A particle in a convex quadrilateral

The vertices are A(0, 0), B(8, 0), C(6, 3) and D(2, 3). Bound the lowest eigenvalue λ of the continuum −∇² with hard walls.

Bounds are rounded outwards (lower ones down, upper ones up), and mean energies are rounded up. Gaps and errors come from the printed bounds.

Each side has a linear function d that vanishes on it, and a point's distance from it is d/|∇d|.

side | function | length | value at (4, 3/2) | length/distance
AB | d₁ = y | 8 | 3/2 | 16/3
BC | d₂ = 24 − 3x − 2y | √13 | 9 | 13/9
CD | d₃ = 3 − y | 4 | 3/2 | 8/3
DA | d₄ = 3x − 2y | √13 | 9 | 13/9

The area is S = 18, the perimeter P = 19.211, and the last column adds up to Q = 10.889. As d₁ + d₃ = 3, the inradius is R ≤ 3/(1 + 1) ≤ 1.500. With j = 2.4048255… the first zero of J₀, the classical inequalities for convex regions give:

name | inequality | bound
Hersch | λ ≥ (π/2R)² | 1.096
Makai | λ ≥ (πP/4S)² | 0.7026
Faber–Krahn | λ ≥ πj²/S | 1.009
Pólya–Szegő | λ ≤ j²Q/2S | 1.750
Pólya | λ ≤ (πP/2S)² | 2.811

Next, |∇ψ|² = (∂yψ)² + (∂xψ)². The longest chords in these directions are 3×(0, 1) (between D and (2, 0)) and 8×(1, 0) (between B and A). On a chord t×v, the squared derivative along v costs at least π²/t², so λ ≥ π²(1/9 + 1/64) ≥ 1.250.

Barta's bound is the infimum of −∇²φ/φ for a positive φ. With φ = d₁ d₂^0.4 d₃^0.8 d₄^0.4 that ratio is

3.12/d₂² + 0.16/d₃² + 3.12/d₄² + 1.6/(d₁d₂) + 1.6/(d₁d₃) + 1.6/(d₁d₄) − 1.28/(d₂d₃) + 1.6/(d₂d₄) − 1.28/(d₃d₄).

Exact Bernstein coefficients on 21 triangles show it to be at least 0.912. At (4, 1.7), where d = (1.7, 8.6, 1.3, 8.6), it is 0.9146. This bound is below Hersch's.

Crouzeix–Raviart elements prove λ₂ ≥ 2.31, so Temple's bound is mean − variance/(2.31 − mean). The trial states are d₁d₂d₃d₄ times a polynomial. The mean energy and variance below belong to the polynomial that is best for Temple, and Rayleigh's upper bound has its own.

degree | terms | mean | variance | Temple | Rayleigh | gap/Rayleigh | time
0 | 1 | 1.759 | 2.80 | no bound | 1.759 | – | 4 ms
1 | 3 | 1.464 | 0.373 | 1.023 | 1.457 | 30% | 5 ms
2 | 6 | 1.4199 | 0.121 | 1.283 | 1.419 | 9.6% | 7 ms
4 | 15 | 1.419 | 0.0839 | 1.324 | 1.416 | 6.5% | 10 ms
6 | 28 | 1.416 | 0.0510 | 1.358 | 1.415 | 4.0% | 20 ms
8 | 45 | 1.415 | 0.0371 | 1.373 | 1.41384 | 2.9% | 30 ms

Lehmann–Goerisch with 431 quintic finite-element functions gives 1.413645 ≤ λ ≤ 1.413648. Measured from the latter, Temple's error at degree 8 is about 210 times Rayleigh's. At D, with 123.7°, ψ grows as r^1.46, but these polynomials as r².